Exactly solvable pieces for the spin-1 Heisenberg model on the body-centred cubic lattice

Spins 1 sit on the infinite body-centred cubic lattice. Its 3D cell has one site (A), and A(1,0,0) is A shifted by (1,0,0) cells. Each cell's four bonds are equivalent, with J = 1: A–A(1,0,0), A–A(0,1,0), A–A(0,0,1), A–A(1,1,1).
H = Σ J Sᵢ·Sⱼ counts each bond once, with ħ = 1. Bound the ground-state energy per site, e.

Decimal bounds are rounded outwards (lower ones down, upper ones up). Gaps and percentages come from the printed numbers.

Let c be the mean of ⟨S·S⟩ over the bonds. There are 4 bonds per site, so e = 4c. An operator inequality on a small piece, averaged over its symmetry copies, constrains c in any state. Minimizing e under such constraints gives a lower bound. A piece's sites are numbered as listed, and a sum of spins shares its letter with its quantum number.

Single bonds allow −2 ≤ c ≤ 1, so e ≥ −8, with the optimum c = −2.

Stars.
(a) On the eight-arm star {A, A(1,0,0), A(−1,0,0), A(0,1,0), A(0,−1,0), A(0,0,1), A(0,0,−1), A(1,1,1), A(−1,−1,−1)}, K = S₂+…+S₉ and T = S₁+K give S₁·K = (1/2)T(T+1) − (1/2)K(K+1) − 1, with minimum −9 at (K, T) = (8, 7) (next −8 at (7, 6), then −7 at (6, 5)). Its eight bonds give 8c ≥ −9, which the last optimum's −16 violates.
By (a), e = (1/2)(8c) ≥ −9/2, now at c = −9/8.

Complete multipartite pieces.
(b) On the complete bipartite graph of 2 + 4 sites {A, A(1,1,0), A(1,0,0), A(0,1,0), A(0,0,−1), A(1,1,1)}, K = S₁+S₂, L = S₃+S₄+S₅+S₆ and T = K+L give K·L = (1/2)T(T+1) − (1/2)L(L+1) − (1/2)K(K+1), with minimum −10 at (K, L, T) = (2, 4, 2) (next −8 at (2, 3, 1)). Its eight bonds give 8c ≥ −10, which the last optimum's −9 satisfies.
They gain nothing, as c = −9/8 still satisfies the one inequality kept for these pieces.

Trial states give upper bounds.
Put A up, reversing with each step along the first, second or third axis. Then 4 of 4 bonds are antiparallel, so c = −1 and e ≤ −4.
On each antiparallel bond, with i up and j down, now apply exp(−2iθ SˣᵢSʸⱼ), and write s = sin θ, u = cos θ. These gates commute, and a partner of spin S shortens a site's mean spin by u^(2S). Summing 2S over a site's partners gives m = 16. With g = uᵐ⁻¹, a gated bond's ⟨S·S⟩ is multiplied by gᵢgⱼ + s(gᵢ + gⱼ):
  c = −u³⁰ − 2su¹⁵
At s = 0.06, c ≈ −1.06414 and e ≤ −4.2565.

Each row keeps the pieces above it, except in the last column. Gaps run from the exact fractions above to the −4.2565 of the gated state, relative to its magnitude.
pieces added | inequalities kept for these pieces (the strongest for each left side) | e ≥ | gap | e ≥ from these and single bonds
single bonds | 2 | −8.0000 | 88% | −8.0000
stars | 1 | −4.5000 | 5.7% | −4.5000
complete multipartite pieces | 1 | −4.5000 | 5.7% | −5.0000
The last column also rests on:
  for complete multipartite pieces, e = (1/2)(8c) ≥ −5

So −4.5000 ≤ e ≤ −4.2565.